Weighted cluster bounds for the periodic Anderson model on the dimerized zigzag ladder at n = 19/8

Spin-½ electrons move on an infinite one-dimensional lattice with sites A and B in each cell. Each site i also has a second orbital, labelled i′. Each cell's bonds, with the far end's cell offset in brackets, are of three types:
  α (strong): A–B, with t = 1
  β (weak): B–A(1), with t = 0.8
  γ (second neighbours): A–A(1), B–B(1), with t = 0.25
Each site has four bonds.

  H = −Σ_bonds t T_ij + Σ_sites [U₂ d_i′ − v T_ii′],

with T_ij = Σ_σ (c†_iσ c_jσ + h.c.), n_i = n_i↑ + n_i↓ and d_i = n_i↑ n_i↓. Here U₂ = 6 and v = 0.75. There are n = 19/8 electrons per site, or 19/4 per cell, and e is the ground-state energy per site. How well do clusters of 2 to 4 sites, and stars, bound e from below?

Bounds are rounded outwards (lower ones down, upper ones up), and levels are rounded down unless marked “about”. Unless stated otherwise, gaps and percentages come from the printed numbers.

Single bonds. Sharing each site's terms equally among its bonds writes H − μ Σ (n_i + n_i′), with μ = 1.6, as a sum of two-site operators h.
  α, 1 per cell: h = −T_12 − 0.1875(T_11′ + T_22′) + 1.5(d_1′ + d_2′) − 0.4(n_1 + n_1′ + n_2 + n_2′). With N = 0 to 8 electrons the lowest levels are 0, −0.9 − 0.0625√73 ≥ −1.4341, −2.8676, −3.2919, −3.6524, −3.1476, −2.4835, −1.3625 and −0.2.
  β, 1 per cell: h = −0.8 T_12 − 0.1875(T_11′ + T_22′) + 1.5(d_1′ + d_2′) − 0.4(n_1 + n_1′ + n_2 + n_2′). The levels are 0, −0.8 − 0.0125√1249 ≥ −1.2418, −2.4827, −2.9118, −3.2643, −2.9399, −2.4648, −0.95 − 0.0125√1009 ≥ −1.3471 and −0.2.
  γ, 2 per cell: h = −0.25 T_12 − 0.1875(T_11′ + T_22′) + 1.5(d_1′ + d_2′) − 0.4(n_1 + n_1′ + n_2 + n_2′). The levels are 0, −0.525 − 0.0625√13 ≥ −0.7504, −1.4896, −1.9572, −2.3146, −2.4452, −2.4476, −0.675 − 0.0625√109 ≥ −1.3276 and −0.2.
A cell has ⟨Σ (n_i + n_i′)⟩ = 4.75, so e ≥ [−3.6524 − 3.2643 + 2 × (−2.4476) + 1.6 × 4.75]/2 ≥ −2.1060.

Stars. Give each site its own terms, with μ = 1, and half of each of its bonds. Its neighbours then enter through a single orbital 2, with hopping ½√(Σt²).
  Σt² = 1² + 0.8² + 2 × 0.25², so h = −√0.44125 T_12 − 0.75 T_11′ + 6 d_1′ − (n_1 + n_1′), with lowest levels 0, −1.8768, −3.5357, −3.8552, −3.6513, −3.0937 and 2 for N = 0 to 6.
So e ≥ [2 × (−3.8552) + 1 × 4.75]/2 = −1.4802.

Upper bounds come from trial states. Uncorrelated sites, filled at random so as to minimize just the on-site terms, have energy about −0.7486. A Hartree–Fock state (local spins up to 0.44 per orbital, a net spin of 0.03 per site) gives e ≤ −1.0384. Matrix-product states of bond dimension 16, 40 and 100 give e ≤ −1.1236, −1.1269 and −1.1276. A gap is the distance from a lower bound to −1.1276, relative to the energy −0.7486 + 1.1276 = 0.3790 gained over the uncorrelated sites.

Anderson's clusters. Averaging a ground state over the lattice's symmetries keeps its energy and gives equivalent terms equal means. All sites are equivalent. So if a cluster operator h has the same total coefficient, for each type of term, as one cell of H − μ Σ (n_i + n_i′), then 2e − 4.75μ = ⟨h⟩, which is at least the lowest level λ of h over all sectors of particle number and Sᶻ. Each bound has its own best μ, and a cluster's means refer to a mixture of the lowest states of h with the right density. The table gives the lower bound on e when each total is shared equally, and when the shares are optimized. Sites are named by position, so B1 is site B of cell 1.
row | sites | shape | bonds | largest sector | equal weights | optimized | gap | seconds
(a) | A0 B0 A1 | triangle | 1α 1β 1γ | 400 | −1.2473 | −1.2161 | 23% | 0.4
(b) | A0 B0 A1 B1 | two triangles | 2α 1β 2γ | 4900 | −1.2354 | −1.1736 | 12% | 8
Optimized, (a) with 3 sites beats every equal-weight row.

Number the sites as listed, from 1. Row (a) has bonds α 12, β 23, γ 13. In its certificate, at μ = 1.56, h is the sum over rows of the coefficient times the average of the operators.
operators | equal share | mean at equal shares (uncertified) | optimized coefficient, rounded
T_ii′, total −1.5:
  T_11′ | 1/3 | 0.96 | −0.47
  T_22′ | 1/3 | 0.77 | −0.7
  T_33′ | 1/3 | 0.71 | −0.33
d_i′, total 12:
  d_1′ | 1/3 | 0.02 | 3.78
  d_2′ | 1/3 | 0.01 | 5.58
  d_3′ | 1/3 | 0.02 | 2.64
n_i, total −3.12:
  n_1 | 1/3 | 1.45 | −0.99
  n_2 | 1/3 | 1.27 | −1.42
  n_3 | 1/3 | 1.68 | −0.71
n_i′, total −3.12:
  n_1′ | 1/3 | 0.88 | −1.01
  n_2′ | 1/3 | 0.91 | −1.38
  n_3′ | 1/3 | 0.92 | −0.73
The terms that leave no choice add −T_12 − 0.8 T_23 − 0.5 T_13.
With 0, 1, 2, … electrons the lowest levels are about 0.00, −2.89, −5.76, −7.14, −8.24, −9.10, −9.65, −9.842, −9.842, −9.56, −7.60, −4.77, −0.48. The proved minimum gives e ≥ [−9.8423 + 1.56 × 4.75]/2 ≥ −1.2162. A separate certificate, not shown, has less rounded coefficients, and its own minimum over all particle numbers gives −1.2161. Equal weights let ⟨n_3⟩ exceed ⟨n_2⟩ by 0.41, and the optimum brings both to about 1.49.

Reweighting (a) gains 0.0312, or 26% of its gap at equal weights. By the unrounded bounds of separate runs, reweighting only n_i with n_i′ gives 73% of that gain, only T_ii′ gives 10% and only d_i′ gives 1%. Reweighting all but n_i with n_i′ gives 10%, all but T_ii′ gives 77% and all but d_i′ gives 91%.

The gap 0.0885 of (a) splits among the terms of H by the difference of their uncertified means:
term | coefficient per site | mean in the bound | in the best trial state | part of the gap
T_ii′ | −0.75 | 0.94481 | 0.89880 | 0.0345
T_ij on α bonds | −0.5 | 0.69985 | 0.71443 | −0.0073
T_ij on β bonds | −0.4 | 0.57680 | 0.53840 | 0.0154
T_ij on γ bonds | −0.25 | 0.16789 | −0.07772 | 0.0614
d_i′ | 6 | 0.01919 | 0.01660 | −0.0155

Result: −1.1736 ≤ e ≤ −1.1276, a gap of 12%. The lower bound comes from row (b), by a separate certificate that is not shown. The best mean-field energy found, −1.0384, is too high by 0.0892 to 0.1352.